Does a stack of three dielectric layers reflect at every angle up to 90°?

An infinite stack of period 1 has thicknesses d = 0.1, 0.4 and 0.5 and permittivities ε = 5, 20 and 2.5. Let ν be the period over the vacuum wavelength, and λ = (2πν)². Light that has angle θ in vacuum obeys −(p u′)′ = λ w u, with p = 1 and w = ε − sin²θ for TE waves, or p = 1/ε and w = 1 − sin²θ/ε for TM waves. The first gap runs from ν₁ to ν₂. Is any frequency in it for both polarizations and all θ ≤ 90°?

Bounds are rounded outwards (lower ones down, upper ones up). Percentages come from the printed numbers.

As θ grows w falls, so by min–max every edge rises, and only ν₂ at 0° and ν₁ at 90° matter. At 0° the two polarizations have the same bands, so start there with TE. The edges are the two lowest antiperiodic eigenvalues λⱼ = 1/xⱼ, and by Hadamard's theorem the period's transfer matrix has (2 + tr T)/4 = Π(1 − λxⱼ). A layer with r = d/p, m = wd and φ² = λrm multiplies (u, pu′) by [[cos φ, r sin φ/φ], [−λm sin φ/φ, cos φ]]. The running product T is a power series with exact rational coefficients, shown here cut short and rounded:

through layer | r | m | T₁₁ | T₁₂ | T₂₁ | T₂₂
1 | 0.1 | 0.5 | 1 − 0.025λ + 0.00010417λ² | 0.1 − 0.00083333λ | −0.5λ + 0.0041667λ² | 1 − 0.025λ + 0.00010417λ²
2 | 0.4 | 8 | 1 − 1.825λ + 0.57510λ² | 0.5 − 0.38417λ | −8.5λ + 5.2708λ² | 1 − 2.425λ + 0.90010λ²
3 | 0.5 | 1.25 | 1 − 6.3875λ + 4.2398λ² | 1 − 1.805λ | −9.75λ + 10.339λ² | 1 − 3.3625λ + 2.2195λ²

The full, unrounded product has
(2 + tr T)/4 ≈ 1 − 2.4375 λ + 1.61483 λ² − 0.420808 λ³ + 0.0587281 λ⁴ − 0.00510628 λ⁵ + …

The xⱼ are the Green's operator's eigenvalues, all positive, and Newton's identities give its traces sₙ = Σ xⱼⁿ:
s₁ = Σr Σm/4 = 1×9.75/4 = 2.4375
s₂ ≈ 2.4375 s₁ − 1.61483 × 2 ≈ 2.71175
s₃ ≈ 2.4375 s₂ − 1.61483 s₁ + 0.420808 × 3 ≈ 3.93617
s₄ ≈ 2.4375 s₃ − 1.61483 s₂ + 0.420808 s₁ − 0.0587281 × 4 ≈ 6.00621
s₅ ≈ 2.4375 s₄ − 1.61483 s₃ + 0.420808 s₂ − 0.0587281 s₁ + 0.00510628 × 5 ≈ 9.30740

Since x₁ ≤ s₁, ν₁ ≥ 0.101 (Lyapunov, Krein). The ratio sₙ/sₙ₋₁ bounds x₁ from below, being a weighted mean of the xⱼ. Likewise the roots of (s₃ − xs₂)(s₅ − xs₄) = (s₄ − xs₃)² are Ritz values, and bound x₁ and x₂ from below. From these s₂ to s₅, x² − 2.0127x + 0.70657 ≈ 0, so x₁ ≥ 1.5596 and x₂ ≥ 0.453. Each leaves less of s₅ for the other: x₁⁵ + x₂⁵ ≤ s₅, with x₂ ≤ x₁, gives x₁ ≤ 1.5617 and x₂ ≤ 0.604. The exact traces confirm all four. Without rounding, in terms of ν = 1/(2π√x), and ending at other traces, against a true gap of about 0.09633 (uncertified, from the roots of 2 + tr T):

last trace | ν₁ | ν₂ | share of the gap proved
1 | ≥ 0.101 | ≥ 0.144 | none
2 | [0.124, 0.151] | ≥ 0.147 | none
3 | [0.1266, 0.1322] | ≥ 0.162 | 30.9%
4 | [0.1272, 0.1283] | [0.179, 0.332] | 52.6%
5 | [0.127358, 0.127441] | [0.205, 0.237] | 80.5%
6 | [0.1273763, 0.1273811] | [0.2191, 0.2257] | 95.2%
7 | [0.1273775, 0.1273778] | [0.2228, 0.2241] | 99.1%
8 | [0.1273775, 0.1273776] | [0.22355, 0.22377] | 99.8%
9 | [0.1273775, 0.1273776] | [0.223683, 0.223719] | 99.97%

For TM at 90°:

through layer | r | m | T₁₁ | T₁₂ | T₂₁ | T₂₂
1 | 0.5 | 0.08 | 1 − 0.02λ + 6.6667×10⁻⁵λ² | 0.5 − 0.0033333λ | −0.08λ + 0.00053333λ² | 1 − 0.02λ + 6.6667×10⁻⁵λ²
2 | 8 | 0.38 | 1 − 2.18λ + 0.74407λ² | 8.5 − 4.9767λ | −0.46λ + 0.32227λ² | 1 − 1.73λ + 0.51307λ²
3 | 1.25 | 0.3 | 1 − 2.9425λ + 1.5974λ² | 9.75 − 8.8110λ | −0.76λ + 1.0813λ² | 1 − 4.4675λ + 2.4957λ²

The full, unrounded product has
(2 + tr T)/4 ≈ 1 − 1.8525 λ + 1.02328 λ² − 0.222711 λ³ + 0.0259216 λ⁴ − 0.00187779 λ⁵ + …

s₁ = Σr Σm/4 = 9.75×0.76/4 = 1.8525
s₂ ≈ 1.8525 s₁ − 1.02328 × 2 ≈ 1.38520
s₃ ≈ 1.8525 s₂ − 1.02328 s₁ + 0.222711 × 3 ≈ 1.33859
s₄ ≈ 1.8525 s₃ − 1.02328 s₂ + 0.222711 s₁ − 0.0259216 × 4 ≈ 1.37118
s₅ ≈ 1.8525 s₄ − 1.02328 s₃ + 0.222711 s₂ − 0.0259216 s₁ + 0.00187779 × 5 ≈ 1.44023

From these s₂ to s₅, x² − 1.4838x + 0.44397 ≈ 0, so x₁ ≥ 1.0681 and x₂ ≥ 0.415. Then x₁ ≤ 1.0739 and x₂ ≤ 0.550. The exact traces confirm all four. Without rounding, in terms of ν = 1/(2π√x), and ending at other traces, against a true gap of about 0.077895:

last trace | ν₁ | ν₂ | share of the gap proved
1 | ≥ 0.116 | ≥ 0.165 | none
2 | [0.146, 0.185] | ≥ 0.174 | none
3 | [0.151, 0.162] | ≥ 0.182 | 25.7%
4 | [0.1530, 0.1563] | [0.193, 0.371] | 47.1%
5 | [0.15358, 0.15400] | [0.214, 0.247] | 77.0%
6 | [0.153696, 0.153728] | [0.2277, 0.2338] | 95.0%
7 | [0.1537057, 0.1537079] | [0.23096, 0.23192] | 99.2%
8 | [0.1537063, 0.1537066] | [0.23150, 0.23166] | 99.9%
9 | [0.1537064, 0.1537065] | [0.231586, 0.231610] | 99.98%

So ν₁ at 90° lies in [0.1537064, 0.1537065] for TM, and nine traces likewise put it in [0.13162, 0.13163] for TE, against [0.223683, 0.223719] for ν₂ at 0°. Hence 0.1537065 < ν < 0.223683 is in the gap throughout, which is 73% of the gap proved at 0°.